Freezing one spin at a time: a lower bound for an acyclic C₁₄H₁₆ dication in the Hubbard model

The neutral parent is C₁₄H₁₆, with the SMILES [CH2]C=CC=CC(=C)C=C(C=C)C([CH2])=C. Its 14 carbons, numbered in that order, have one π orbital each, and the 13 bonds are 1–2–…–7, 8–9–10–11, 12–13, 6–8, 9–12 and 12–14. The Hamiltonian is H = −t Σ hᵢⱼ + U Σ nᵢ↑nᵢ↓, where hᵢⱼ = Σσ (c†ᵢσ cⱼσ + h.c.) hops along a bond. Here t = 1 and U = 2, so energies are in units of t.

We bound E₀, the lowest energy of this finite lattice model with 12 π electrons, from below using only 14×14 matrices.

Bounds are rounded outwards (lower ones down, upper ones up), unless marked “about”. Gaps and percentages come from the printed numbers.

The Hückel levels are ±2.1789, ±1.8642, ±1.5454, ±1.1950, ±0.8820, ±0.4275 and 0 (twice), so 12 free electrons close a shell below a gap of 0.4275. Minimizing the one-body part and the interaction separately gives about −16.19. From above, the best determinant found, with Sᶻ = 1, gives −11.042 and a matrix-product state of bond dimension 200 gives E₀ ≤ −11.903, a correlation energy of 0.861.

Every multiplet has a state with six electrons of each spin. Write H = H↑ + H↓, where H↑ has the up spins' one-body terms and half of the interaction. The down electrons don't move in H↑ (a Falicov–Kimball model), so its minimum is found by freezing them on six atoms, raising those by 1, and filling the lowest six levels. H↓ has the same minimum. There are 3,003 patterns, in 2,211 symmetry classes, and all were bounded in interval arithmetic in 0.2 s. These are the lowest eight and the highest two. A bond is cut if just one of its ends holds a frozen electron.

frozen on | equivalent patterns | bonds cut | moving electrons there | energy ≥
{1, 3, 5, 7, 13, 14} | 1 | 8 | 1.23 | −6.4976
{1, 3, 5, 11, 13, 14} | 1 | 8 | 1.21 | −6.4693
{1, 3, 7, 11, 13, 14} | 1 | 7 | 1.21 | −6.4528
{1, 5, 7, 8, 13, 14} | 1 | 8 | 1.24 | −6.4428
{1, 5, 7, 11, 13, 14} | 1 | 7 | 1.23 | −6.4428
{1, 3, 7, 8, 13, 14} | 1 | 8 | 1.25 | −6.4404
{1, 3, 7, 10, 13, 14} | 1 | 8 | 1.26 | −6.4340
{1, 5, 7, 10, 13, 14} | 1 | 8 | 1.26 | −6.4299
{2, 6, 9, 10, 11, 12} | 1 | 8 | not unique | −5.4983
{2, 6, 8, 9, 10, 12} | 1 | 7 | not unique | −5.4927

With {1, 3, 5, 7, 13, 14} frozen, the filled levels are −2.077, −1.515, −1.191, −1, −0.587 and −0.128, and the next is 0.700. Before rounding, the filled levels add up to the table's first energy, so E₀ ≥ 2×(−6.4976) = −12.9952. That closes 75% of the distance from −16.19 to the upper bound and leaves 127% of the correlation energy.

Nothing yet makes the frozen and the moving electrons share one density, as the two spins do at Sᶻ = 0 in any multiplet. Adding Σ wᵢ(nᵢ↑ − nᵢ↓) to H↑ and subtracting it from H↓ leaves H unchanged, and keeps the halves mirror images. A moving electron now pays wᵢ and a frozen one −wᵢ. The table gives mean densities per spin and atom for the pattern above, each rounded on its own, and tuned values of w, with w₁ = 0.

equivalent atoms | frozen | moving | trial state | w
1 | 1 | 0.21 | 0.42 | 0
2 | 0 | 0.68 | 0.46 | 0.11
3 | 1 | 0.26 | 0.39 | 0.03
4 | 0 | 0.69 | 0.45 | 0.1
5 | 1 | 0.25 | 0.39 | 0.03
6 | 0 | 0.63 | 0.47 | 0.12
7 | 1 | 0.19 | 0.42 | −0.03
8 | 0 | 0.51 | 0.48 | 0.07
9 | 0 | 0.55 | 0.48 | 0.09
10 | 0 | 0.50 | 0.50 | 0.1
11 | 0 | 0.55 | 0.49 | 0.06
12 | 0 | 0.64 | 0.43 | 0.13
13, 14 | 1 | 0.17 | 0.31 | −0.04

lowest patterns now | bonds cut | filled levels' sum ≥ | Σw over the pattern | energy ≥
{5, 7, 8, 9, 11, 12} | 8 | −5.7777 | 0.35 | −6.1277
{2, 5, 7, 8, 9, 11} | 9 | −5.7967 | 0.33 | −6.1267
{1, 4, 6, 9, 11, 13} | 11 | −5.7920 | 0.33 | −6.1220
{1, 3, 6, 9, 11, 13} | 11 | −5.8609 | 0.26 | −6.1209
{2, 5, 8, 10, 12, 13} | 10 | −5.7208 | 0.4 | −6.1208
{2, 4, 7, 9, 11, 13} | 10 | −5.8300 | 0.29 | −6.1200

So E₀ ≥ 2×(−6.1277) = −12.2554, and the gap shrinks by 68%, to 41% of the correlation energy. For other U and electron numbers N the same steps give:

U | N | a lowest pattern at w = 0 | bonds cut | E₀ ≥ | with tuned w | E₀ ≤ (determinant)
−4 | 12 | {2, 4, 6, 9, 11, 12} | 12 | −32.455 | −32.172 | −29.755
0.5 | 12 | {1, 3, 5, 7, 13, 14} | 8 | −15.240 | −14.947 | −14.847
4 | 12 | {1, 3, 7, 11, 13, 14} | 7 | −11.073 | −10.200 | −7.691
8 | 12 | {1, 3, 7, 11, 13, 14} | 7 | −9.335 | −8.372 | −5.236
16 | 12 | {1, 3, 7, 11, 13, 14} | 7 | −8.120 | −7.396 | −4.382
2 | 10 | {1, 7, 11, 13, 14} | 5 | −13.522 | −12.559 | −11.556
2 | 14 | {1, 3, 5, 7, 8, 10, 12} | 13 | −11.515 | −11.515 | −9.904